Entropy of a five-state model with exclusions on the square lattice

Each site of the infinite square lattice is in one of the states a, b, c, d, e. Nearest neighbours must form one of the pairs aa, ab, ac, bc, bd, be, de, in either order. All allowed configurations have weight 1. Bound κ = lim Z^(1/N), where Z sums these weights on a rectangle of N sites with free boundaries. The entropy per site is ln κ.

Bounds are rounded outwards (lower ones down, upper ones up), and the gaps between them come from the printed numbers.

Let λₙ and μₙ be the growth factors of Z per row on an open strip and on a cylinder, with rows of n sites. Building Z column by column instead uses a matrix S that is symmetric, because the weights are mirror symmetric. Rayleigh's principle for S, with half of a strip as trial vector, gives κ^(n−m) ≥ λₙ/λₘ for odd m < n, and tr Sⁿ gives κⁿ ≤ μₙ for even n (Calkin–Wilf).

Each growth factor is the top eigenvalue of a transfer matrix T. Rows equivalent under spatial symmetry or exchanging d with e form one class. Entry (i, j) sums the weights of all rows of class j that can follow one of class i. Rows that are forbidden, or that nothing can follow, are left out.

Strip of 1, on a, b, c, d: T = [1 1 1 0; 1 0 1 2; 1 1 0 0; 0 1 0 1] has the characteristic factor x⁴ − 2x³ − 4x² + 4x + 3, so λ₁ ≈ 2.7817.
Strip of 2, on aa, ab, ac, bc, bd, de: T = [1 2 2 2 0 0; 1 1 2 1 2 0; 1 2 1 1 0 0; 1 1 1 1 2 0; 0 1 0 1 2 1; 0 0 0 0 2 1] maps (49, 43, 36, 37, 24, 10) to (281, 249, 208, 213, 138, 58), so 281/49 ≤ λ₂ ≤ 58/10. Numerically, λ₂ ≈ 5.7654. Closing it changes nothing, so μ₂ = λ₂.
Cylinder of 3, on aaa, aab, aac, abc, bde: T = [1 3 3 6 0; 1 2 3 4 0; 1 3 2 4 0; 1 2 2 3 0; 0 0 0 0 2] has the characteristic factor x³ − 9x² − 5x + 1, so μ₃ ≈ 9.5145.
Cylinder of 4, on aaaa, aaab, aaac, aabc, abab, abac, abcb, abdb, acac, acbc, bcbc, bcbd, bdbd, bdbe, bded, dede: T = [1 4 4 8 2 4 4 0 2 4 2 0 0 0 0 0; 1 3 4 6 1 3 2 2 2 3 1 2 0 0 0 0; 1 4 3 6 2 3 3 0 1 2 1 0 0 0 0 0; 1 3 3 5 1 2 2 2 1 2 1 2 0 0 0 0; 1 2 4 4 1 2 2 4 2 2 1 4 2 2 0 0; 1 3 3 4 1 3 1 2 1 1 0 0 0 0 0 0; 1 2 3 4 1 1 2 4 1 2 1 4 2 2 0 0; 0 1 0 2 1 1 2 4 0 1 1 4 2 2 1 0; 1 4 2 4 2 2 2 0 1 2 1 0 0 0 0 0; 1 3 2 4 1 1 2 2 1 2 1 2 0 0 0 0; 1 2 2 4 1 0 2 4 1 2 1 4 2 2 0 0; 0 1 0 2 1 0 2 4 0 1 1 4 2 2 1 0; 0 0 0 0 1 0 2 4 0 0 1 4 2 2 2 1; 0 0 0 0 1 0 2 4 0 0 1 4 2 2 2 0; 0 0 0 0 0 0 0 1 0 0 0 1 1 1 3 1; 0 0 0 0 0 0 0 0 0 0 0 0 2 0 4 1] maps (299, 244, 227, 205, 241, 168, 217, 137, 185, 180, 201, 130, 97, 97, 22, 12) to (7337, 5993, 5569, 5028, 5913, 4133, 5333, 3356, 4547, 4428, 4938, 3188, 2388, 2376, 539, 294), so 2376/97 ≤ μ₄ ≤ 2388/97. Numerically, μ₄ ≈ 24.549.

Each eigenvalue lies between a Rayleigh quotient and the largest ratio (Tv)ᵢ/vᵢ of a positive vector (Collatz–Wielandt), and what follows uses those enclosures unrounded, or the exact values. The table takes the best m, and gives the least gap so far in ln κ over the entropy, Δ ≈ 0.786 per site. The time at n = 5 includes finding μ₅.
n | m | κ ≥ | κ ≤ | gap/Δ | time
2 | 1 | 2.0726 | 2.4012 | 19% | <0.01 s
3 | 1 | 2.1214 | – | 16% | <0.01 s
4 | 3 | 2.1868 | 2.2260 | 2.3% | 0.02 s
5 | 3 | 2.1885 | – | 2.2% | 0.07 s
6 | 5 | 2.1913 | 2.2035 | 0.71% | 0.6 s
7 | 5 | 2.1915 | – | 0.69% | 0.8 s
8 | 7 | 2.1919 | 2.1971 | 0.30% | 15 s

Parity matters here: μ₃^(1/3) = 2.119 is below κ. The trial vector may also weight the states a, b, c, d, e along each side of the strip: (5, 5, 4, 2, 2) lifts √(λ₃/λ₁) from 2.1214 to 2.1853, and (5, 5, 5, 4, 2) lifts √(λ₅/λ₃) from 2.1885 to 2.1918.

Altogether 0.7847 ≤ ln κ ≤ 0.7872. With activities exp(∓0.2) for state a, μ₈ gives κ ≤ 2.0414 and κ ≤ 2.4440. By convexity, with κ ≥ 2.1919, its share ρ of the sites obeys 0.35 ≤ ρ ≤ 0.55.